Bounds on the spread of a π₁ hole in cytosine

Cytosine, C₄H₅N₃O, is the planar ring NH–C(O)–N–C(NH₂)–CH–CH, numbered 1 to 6 in that order, with O7 on C2 and N8 on C4. The ring atoms lie on a circle in the yz plane, with z pointing from its centre to N1 and numbers increasing from +z towards +y, and outside bonds are radial (120° angles within substituents). It has N1–C2 = 1.41, C2–N3 = 1.39, N3–C4 = 1.32, C4–C5 = 1.44, C5–C6 = 1.36, C6–N1 = 1.36, C2–O7 = 1.22, C4–N8 = 1.35, N–H = 1.01 and C–H = 1.09 Å. Ĥ is the Coulomb Hamiltonian of 10 π electrons (48 more are frozen) in 8 orbitals: π₁² π₂² π₃² π₄² π₅² of Hartree–Fock (RHF) in cc-pVDZ, and the 3 virtual π combinations closest to the STO-3G space. Its rounded integrals define a finite-basis problem, not the continuum one. Energies are in eV, with totals counted from E(RHF) = −392.645 Eh. The Fock levels are π₁ −16.76 (28% on N1), π₂ −14.53 (43% on N8), π₃ −13.04 (36% on O7), π₄ −10.25 (41% on N8), π₅ −9.01 (30% on C5), π₆ 5.25 (37% on C6), π₇ 7.31 (38% on C2) and π₈ 11.61 (23% on C4). Percentages are uncertified weights of orbitals on atoms and, below, of vectors in excitations i → a of the RHF determinant (only the largest are listed).

ψ is the lowest of 1176 ¹A′ states (in Cs). An electron is suddenly removed from π₁. Bound the probability F(t) that the ion is left less than t above ψ, from k Lanczos steps on the normalized hole state. Their diagonal and off-diagonal elements a_k and b_k are fixed by its first 2k energy moments (ψ comes from an untimed, verified diagonalization). Bounds are rounded outwards. Widths are taken from the printed bounds; other table entries, intermediate steps and diagnostics use unrounded values.

The π₁ spin orbital has occupation 0.9917, and its hole spreads over 2352 ²A″ states with mean a₁ = 16.866, against Koopmans' 16.76. The variance, b₁² = 3.952², is 11% π₂ π₄ → π₆, 9.8% π₃ π₅ → π₇ and 9.8% π₃ π₅ → π₆. By Cantelli, F(13) ≤ 3.952²/(3.952² + 3.866²) < 0.512 and F(25) ≥ 8.134²/(3.952² + 8.134²) > 0.808.

With a₂ = 24.507 and b₂ = 7.106, the orthonormal polynomials at t = 19 are p₁ = 2.134/3.952 = 0.5400 and p₂ = (−5.507×0.5400 − 3.952)/7.106 = −0.9746. So a line at 19 can hold at most 1/(1 + 0.5400² + 0.9746²) ≈ 0.447. It does so when the Lanczos matrix is extended to 3×3 with the diagonal element 19 − 7.106×0.5400/(−0.9746) ≈ 22.9, which gives the rounded weights 0.5124 at 13.8, 0.4462 at 19 and 0.0414 at 31.5. By the Chebyshev–Markov–Stieltjes inequalities, its weight below t, without and with that line, encloses the true one: F(19) is in [0.512, 0.959]. No gap is needed.

The chain goes on with (a, b) = (32.8, 10.5), (36.9, 14.3), …, and 32 steps take 200 ms. The table bounds F(t), and its last row the most that any cell of a fine partition of the energy axis can hold:
t | k = 1 | k = 2 | k = 4 | k = 8 | k = 16 | k = 32
13 | [0, 0.512] | [0, 0.332] | [0, 0.154] | [0, 0.122] | [0, 0.040] | [0.001, 0.011]
15 | [0, 0.818] | [0, 0.814] | [0.037, 0.760] | [0.085, 0.730] | [0.286, 0.646] | [0.464, 0.557]
16 | [0, 0.955] | [0.029, 0.912] | [0.298, 0.804] | [0.369, 0.774] | [0.476, 0.711] | [0.513, 0.655]
17 | [0.001, 1] | [0.194, 0.935] | [0.465, 0.837] | [0.520, 0.806] | [0.551, 0.783] | [0.622, 0.742]
18 | [0.075, 1] | [0.376, 0.948] | [0.551, 0.874] | [0.596, 0.841] | [0.631, 0.820] | [0.692, 0.782]
19 | [0.225, 1] | [0.512, 0.959] | [0.605, 0.912] | [0.644, 0.880] | [0.704, 0.841] | [0.734, 0.821]
21 | [0.522, 1] | [0.669, 0.979] | [0.686, 0.969] | [0.721, 0.947] | [0.772, 0.901] | [0.803, 0.864]
25 | [0.808, 1] | [0.814, 1] | [0.868, 0.994] | [0.888, 0.990] | [0.917, 0.983] | [0.945, 0.975]
any one line | ≤ 1 | ≤ 0.90 | ≤ 0.74 | ≤ 0.68 | ≤ 0.58 | ≤ 0.52

Diagonalization (uncertified) finds the main lines 0.47 at 14.20 (43% π₁ hole), 0.081 at 16.26 (26% π₄ π₅ → π₇), 0.050 at 16.75 (29% π₅² → π₇) and 0.046 at 18.37 (28% π₄ π₅ → π₇). The widest interval left, at t = 16, is 0.26 eV from the line at 16.26. By k = 32, at least 48% of the π₁ hole is provably outside its strongest line.

For each hole, the same bounds on F at a window's two ends bound the weight in it:
hole | occupation | a₁ | b₁ | k | heaviest Ritz line | window | weight in it
π₁ | 0.992 | 16.87 | 3.95 | 32 | 0.507 at 14.25 | 12 to 16 | [0.510, 0.654]
π₂ | 0.993 | 14.58 | 3.93 | 32 | 0.808 at 12.98 | 11 to 15 | [0.815, 0.827]
π₃ | 0.982 | 13.48 | 4.31 | 32 | 0.762 at 11.53 | 10 to 14 | [0.763, 0.774]
π₄ | 0.987 | 10.43 | 4.11 | 32 | 0.906 at 9.29 | 7 to 11 | [0.913, 0.915]
π₅ | 0.976 | 9.47 | 4.39 | 32 | 0.892 at 8.17 | 6 to 10 | [0.902, 0.903]